Density-matrix conditions for a nine-site piece of the square lattice in the attractive Hubbard model

The sites, with one orbital each, lie on a square grid:

     1       2
 3   4   5   6   7
         8
         9

The eight nearest-neighbour bonds are 3–4–5–6–7, 8–9, 1–4, 2–6 and 5–8. The Hamiltonian is H = −t Σ hᵢⱼ + U Σ nᵢ↑nᵢ↓, where hᵢⱼ = Σσ (c†ᵢσ cⱼσ + h.c.) hops along a bond. Here t = 1 and U = −2, so energies are in units of t.

We bound E₀, the lowest energy of this finite lattice model with seven electrons and any spin, by minimizing ⟨H⟩ under conditions that every two-electron density matrix obeys. The dual solutions are verified in interval arithmetic.

Bounds are rounded outwards (lower ones down, upper ones up, after a tiny safety margin that can shift even round values). Gaps, gains and their percentages come from the printed numbers.

The one-electron levels are ±2.175, ±1.414, ±1.126 and 0 (three times), so seven free electrons leave an open shell, with one in the three orbitals at 0. The best determinant found gives E₀ ≤ −12.505 and a Lanczos vector of spin 1/2 over 10,584 determinants gives E₀ ≤ −12.956, a correlation energy of 0.451.

Averaged over spin rotations and the eight permutations of the sites that preserve H, the one- and two-electron density matrices have 454 distinct entries, which fix ⟨H⟩ and are tied by ⟨Σnᵢ⟩ = 7 and ⟨c†c(Σnᵢ − 7)⟩ = 0. Condition D asks for ⟨A†A⟩ ≥ 0 for every combination A of products cc, which gives blocks of 45 singlet and 36 triplet pairs. Alone, it lets all 21 electron pairs take the ground state of two electrons with the one-body terms divided by 6. That energy is at least −2.1319 for a singlet and −0.5983 for a triplet, so E₀ ≥ 21×(−2.1319) = −44.7699. This puts 3.58 electrons in one orbital.

Q does the same for c†c†, and G for c†c less a constant, with 81 charge and 81 spin operators. T1 and T2 ask for ⟨A†A + AA†⟩ ≥ 0 with A made of ccc or of c†cc, in which three-electron terms cancel; T2 has 729 spin-½ and 324 spin-3/2 operators. Symmetry splits the blocks further.

conditions | largest block | seconds | E₀ ≥ | gap/correlation energy
DQ | 20 | 0.2 | −43.621 | 6799%
DG | 31 | 0.4 | −13.471 | 114%
DQG | 31 | 0.5 | −13.431 | 105%
DQG + T1 | 74 | 1.3 | −13.344 | 86%
DQG + T2 terms within a bond | 31 | 0.6 | −13.431 | 105%
DQG + T2 terms on any two sites | 83 | 1 | −13.384 | 95%
DQG + T1 + T2 | 227 | 14 | −13.262 | 68%
DQG at Sᶻ = ½, without the spin average | 61 | 4.2 | −13.032 | 17%

The optima found violate the missing conditions by these lowest eigenvalues, for A with a unit vector of coefficients over distinct products of spin orbitals.

optimum | Q (singlet, triplet) | G (charge, spin) | T1 (spin ½, 3/2) | T2 (spin ½, 3/2)
D | −1.5, −1.5 | −5.6, −8.9 | −2.1, −2.1 | −8.9, −8.9
DQ | imposed | −2.5, −2.5 | −0.50, −0.50 | −2.5, −2.5
DG | −0.12, −0.0089 | imposed | −0.11, −0.038 | −0.14, −0.053
DQG | imposed | imposed | −0.036, −0.034 | −0.038, −0.029
DQG + T1 | imposed | imposed | imposed | −0.023, −0.015

A most violated T2 operator at the DQG optimum has 1%, 69% and 30% of its weight on one, two and three sites. Of the 0.169 that T1 and T2 gain together, T1 alone brings 51% and T2 within bonds 0%. Taking one block out of DQG lowers its unrounded bound by 29.738 for G's spin block, 0.062 for G's charge block, 0.037 for Q's singlets, 0.019 for D's singlets and 0.019 for D's triplets, and by under 0.001 for Q's triplets. Some of the uncertified optimal moments compare with the symmetry-averaged trial state's as follows.

moment | DQ | DQG | all five | trial state
⟨n₁⟩ | 0.844 | 0.562 | 0.578 | 0.432
⟨n₄⟩ | 0.674 | 1.076 | 1.062 | 1.097
⟨n₅⟩ | 0.722 | 0.771 | 0.782 | 1.010
⟨n₈⟩ | 0.736 | 1.060 | 1.030 | 0.993
⟨n₉⟩ | 0.817 | 0.767 | 0.749 | 1.073
⟨n₁↑n₁↓⟩ | 2.504 | 0.194 | 0.202 | 0.102
⟨n₄↑n₄↓⟩ | 1.944 | 0.366 | 0.360 | 0.354
⟨n₅↑n₅↓⟩ | 2.090 | 0.247 | 0.236 | 0.273
⟨n₈↑n₈↓⟩ | 2.149 | 0.371 | 0.359 | 0.309
⟨n₉↑n₉↓⟩ | 2.419 | 0.269 | 0.263 | 0.358
⟨h₁₄⟩ | 0.318 | 1.132 | 1.108 | 1.141
⟨h₄₅⟩ | 0.281 | 0.840 | 0.841 | 0.877
⟨h₅₈⟩ | 0.308 | 1.005 | 1.002 | 1.008
⟨h₈₉⟩ | 0.357 | 1.432 | 1.374 | 1.516
⟨S₁·S₄⟩ | −0.040 | −0.094 | −0.092 | −0.097
⟨S₄·S₅⟩ | −0.035 | −0.047 | −0.054 | −0.052
⟨S₅·S₈⟩ | −0.039 | −0.068 | −0.075 | −0.065
⟨S₈·S₉⟩ | −0.048 | −0.139 | −0.134 | −0.143
natural occupation 3 | 0.996 | 1.863 | 1.792 | 1.902
natural occupation 4 | 0.876 | 0.434 | 0.453 | 0.950
natural occupation 5 | 0.876 | 0.356 | 0.384 | 0.075

As the electron number N varies, the first three rungs give these lower bounds.

N | best determinant | trial spin | E₀ ≤ | DQ | DG | DQG | last gap/correlation energy
3 | −6.451 | 1/2 | −6.613 | −8.664 | −6.776 | −6.767 | 95%
4 | −8.601 | 0 | −8.843 | −14.337 | −8.864 | −8.863 | 8.3%
5 | −9.963 | 1/2 | −10.229 | −22.092 | −10.574 | −10.520 | 109%
6 | −11.959 | 0 | −12.337 | −31.872 | −12.380 | −12.375 | 10%
7 | −12.505 | 1/2 | −12.956 | −43.621 | −13.471 | −13.431 | 105%
8 | −13.798 | 0 | −14.337 | −57.208 | −14.537 | −14.483 | 27%
9 | −14.512 | 1/2 | −14.967 | −72.001 | −15.543 | −15.493 | 116%